A bulk donor with Rashba coupling, in a Zeeman field

In effective atomic units, H = ½p² + 1.5(σ_xp_y − σ_yp_x) − 0.05σ_z − 1/r, with Pauli matrices σ. Enclose E, the lowest level with J_z = L_z + σ_z/2 = −3/2 and odd parity in z, in the 3D continuum.

Bounds, including intermediate ones, are rounded outwards (lower ones down, upper ones up). Gaps and percentages come from the printed numbers.

Without the attraction, H₀ has the lowest band ½p² − √((1.5p_y)² + (1.5p_x)² + 0.05²). At its minimum the spin makes an angle with the field whose cosine is 1/45, and the energy is E₀ = −1.5²/2 − 0.05²/4.5 ≈ −1.12556.

Absorbing the coupling into a matrix gauge field costs at most (2.25 + 2.25)/2, so the diamagnetic inequality in z > 0 gives E ≥ −0.125 − 2.25 − 0.05 = −2.425. Giving 0.09p² to the attraction puts its lowest level in this sector, n = 3, at −(1/18)/0.18. Then the band of H₀ − 0.09p² starts at −1.5²/1.64 − 0.82·0.05²/4.5 ≥ −1.3725. Together, E ≥ −1.6812. From above, the trial function r² e^(−λr) with nℓ, m, spin = 3d, −1, ↓ has ⟨H⟩ = 0.5λ² − (1/3)λ + 0.05, and λ = 0.33 gives E ≤ −0.0055.

To prove E ≥ ε, show that H − ε has no negative eigenvalue. For a share t of the kinetic energy, write H − ε = [t(p² + λ²)/2 − 1/r] + W. The bracket is diagonal in the Sturmians, which are Coulomb functions with the common exponent λ and ⟨1/r⟩ = 1. Its entries are tλn − 1, with n = radial nodes + ℓ + 1, so only the first few are negative. If W ≥ 0, then W ≥ WP(PWP)⁻¹PW for any projector P (Aronszajn), and with P on a few Sturmians that leaves a finite matrix. For one function φ, with w = ⟨s, Wφ⟩ on each Sturmian s, the determinant changes sign, so that one negative eigenvalue is lifted, if ⟨φ, Wφ⟩ + Σw²/(tλn − 1) < 0. Sturmians left out of a table have w = 0.

Take t = 0.16, λ = 1.8 and ε = −1.6. Then the band of H₀ − 0.08p² starts at −1.5²/1.68 − 0.84·0.05²/4.5 ≥ −1.33976. That is at least ε + tλ²/2 = −1.3408, so W ≥ 0. For the single Sturmian φ with nℓ, m, spin = 3d, −1, ↓,
  Wφ = [4.536/r − 0.02 + 1.5(σ_xp_y − σ_yp_x) − 0.05σ_z]φ.
The table has each operator's element between s and φ at λ = 1. By scaling, w is their sum with the weights −0.02/1.8 ≈ −0.011111, 1.5 and −0.05/1.8 ≈ −0.027778, plus 4.536 for s = φ.
s (nℓ, m, spin) | overlap | σ_xp_y − σ_yp_x | σ_z | w | tλn − 1 | w²/(tλn − 1)
3d, −1, ↓ | 3 | 0 | −3 | 4.586 | −0.136 | −154.6
4d, −1, ↓ | −√6/2 | 0 | √6/2 | −0.02041 | 0.152 | 0.0027
4f, −2, ↑ | 0 | −√6 | 0 | −3.674 | 0.152 | 88.80
The last column and ⟨φ, Wφ⟩ = 4.586 add up to −61 < 0. That lifts the bracket's only negative entry, so E ≥ −1.6.

Now P takes all Sturmians with n ≤ N. The upper bound is Rayleigh–Ritz's in the same shells, with its own λ, and both are checked in interval arithmetic.
N | functions | λ | t | lower | upper | gap/binding | seconds, given λ
3 | 1 | 1.8 | 0.16 | −1.60 | 0.0 | 9.3 | 0.009
4 | 3 | 1.7 | 0.14 | −1.52 | −0.91 | 3.6 | 0.009
5 | 6 | 1.7 | 0.12 | −1.46 | −1.04 | 2.4 | 0.009
7 | 15 | 1.7 | 0.094 | −1.387 | −1.210 | 1.0 | 0.009
9 | 28 | 1.7 | 0.08 | −1.342 | −1.265 | 0.45 | 0.01
12 | 55 | 1.7 | 0.069 | −1.311 | −1.2903 | 0.12 | 0.01
16 | 105 | 1.7 | 0.065 | −1.2989 | −1.29647 | 0.014 | 0.02
22 | 210 | 1.7 | 0.064 | −1.297405 | −1.297336 | 4.0e-4 | 0.07
30 | 406 | 1.7 | 0.064 | −1.29736616 | −1.29736573 | 2.5e-6 | 0.2
37 | 630 | 1.7 | 0.064 | −1.2973659392 | −1.2973659350 | 2.4e-8 | 0.5
With E₀ = −1013/900, the binding energy obeys 0.1718103794 ≤ E₀ − E ≤ 0.1718103837, and relative gaps use its lower end. The earlier lower bounds fall short of the best upper one by 656% (diamagnetic inequality), 223% (shared kinetic energy) and 176% (one-function projection).

Perturbation theory from −1/18 adds 0.05 at first order, and −4.5 (ℓ = 3) at second order. Its total, −4.51, is below the best lower bound by 1870% of the binding energy.

Keeping only the lowest angular momenta, at N = 22 and the same λ, with t searched afresh:
max ℓ | its weight in ψ at N = 37 (uncertified) | lower | upper
2 | 0.1376 | −1.61 | 0.0
3 | 0.1991 | −1.52 | −0.96
4 | 0.1670 | −1.46 | −1.07
5 | 0.1640 | −1.42 | −1.19
6 | 0.1061 | −1.382 | −1.227

The best Ritz function's moments (uncertified), with the first trial's in brackets, are ⟨1/r⟩ ≈ 0.296 (0.110), ⟨r⟩ ≈ 4.06 (10.6), ⟨σ_xp_y − σ_yp_x⟩ ≈ −1.53 (0) and ⟨σ_z⟩ ≈ 0.0153 (−1.00).

Other levels, bounded the same way:
sector | level | lower | upper | level − E ≥ | ≤
J_z = 1/2, even in z | 1 | −1.97294 | −1.97293 | −0.67558 | −0.67556
J_z = −1/2, even in z | 1 | −1.95871 | −1.95870 | −0.66135 | −0.66133
J_z = 3/2, even in z | 1 | −1.57473 | −1.57471 | −0.27737 | −0.27734

The sector's lowest level of H + gσ_z is concave in g, and its slope is the mean ⟨σ_z⟩. So the chords between lower bounds at ±g and E ≤ −1.2973659350 enclose that mean.
g | lower at g | lower at −g | mean ≥ | ≤
0.01 | −1.2972356826 | −1.2975409020 | 0.0130 | 0.0175
0.002 | −1.2973363112 | −1.2973973554 | 0.01481 | 0.01572
0.0002 | −1.2973628959 | −1.2973690003 | 0.01519 | 0.01533